Levels of a power plus a logarithm, bounded by its classical partition function

In the continuum in three dimensions, H = −∇² + V(r) (ħ = 1, mass ½), with V(r) = r² − ln r. Bound the lowest level E for ℓ = 0, 1, 2, 3, 6, 8 and 10, from integrals of the Boltzmann factor e^(−tV). Errors, in brackets, are relative to the kinetic energy.

Bounds are rounded outwards (lower ones down, upper ones up). Errors come from the printed numbers, unless stated otherwise.

Dividing out r^ℓ makes each of these levels a ground state in D = 3 + 2ℓ dimensions. There the classical partition function is Z = cJ/t^(D/2), with J = ∫r^(D−1) e^(−tV) dr and c = 2^(1−D)/Γ(D/2). Golden–Thompson gives e^(−tE) ≤ Z for every t (Symanzik's bound). One can instead bound the kinetic energy by the density's entropy (log-Sobolev), and then use Gibbs' variational principle. That raises the bound to E ≥ (D ln(e/2) − ln Z)/t, which is exact for an oscillator. For comparison, Hardy's inequality gives E ≥ min[V + 0.25(D − 2)²/r²]. From above, ψ = e^(−tV/2) has the energy ⟨V⟩ + 0.25t²⟨V′²⟩, where V′ = 2r − 1/r. Integrals are enclosed in interval arithmetic, and errors are measured from the middle of a validated node count's interval.

For ℓ = 0, D = 3, c = 1/(2√π) and 2.9334 < E < 2.9335, with a kinetic energy near 1.27.
- Hardy's inequality gives the minimum of V + 0.25/r², at r ≈ 0.90, so E ≥ 1.22 (135%).
- Symanzik, at t = 1.7: J ≈ 0.1729 and ln Z ≈ −3.816, so E ≥ 2.24 (55%).
- Log-Sobolev, at t = 1.2: J ≈ 0.35680, so tE is at least about 0.9206 + 2.5696, and E ≥ 2.908 (2.0%). Numerically, Gibbs' step causes 79% of the unrounded error.
- The trial state, at t = 1: ⟨V⟩ ≈ 1.789 and ⟨V′²⟩ ≈ 5.0000, so E ≤ 3.04 (8.4%).

The log-Sobolev bound in the other sectors:
ℓ | c | t | J | ln Z | lower
1 | 1/(12√π) | 1.1 | 0.783436 | −3.53961 | 4.6126 (0.37%)
2 | 1/(120√π) | 1.07 | 2.38631 | −4.72691 | 6.4251 (0.13%)
3 | 1/(1680√π) | 1.06 | 9.366102 | −6.024027 | 8.2883 (0.061%)
6 | 1/(17297280√π) | 1.034 | 1994.708 | −9.890933 | 14.01714 (0.012%)
8 | 1/(17643225600√π) | 1.027 | 143244.7 | −12.546771 | 17.89384 (0.0058%)
10 | 1/(28158588057600√π) | 1.022 | 1.578638×10⁷ | −15.216838 | 21.79496 (0.0033%)

The other two lower bounds, the trial state's upper bound, and the true level with its uncertified kinetic energy:
ℓ | Hardy | Symanzik | trial state | E between | ⟨T⟩
1 | 2.75 (83%) | 3.43 (53%) | 4.657 (1.6%) | 4.62096 and 4.62097 | 2.26
2 | 4.51 (59%) | 4.72 (52%) | 6.446 (0.51%) | 6.42930 and 6.42931 | 3.26
3 | 6.35 (46%) | 6.05 (53%) | 8.3000 (0.21%) | 8.29090 and 8.29091 | 4.26
6 | 12.05 (27%) | 10.20 (53%) | 14.0211 (0.043%) | 14.018010 and 14.018011 | 7.25
8 | 15.92 (21%) | 13.02 (53%) | 17.8962 (0.020%) | 17.894379 and 17.894380 | 9.25
10 | 19.8 (18%) | 15.8 (53%) | 21.7966 (0.011%) | 21.795327 and 21.795328 | 11.3

Hardy beats Symanzik for ℓ = 3, 6, 8 and 10, but never beats log-Sobolev here.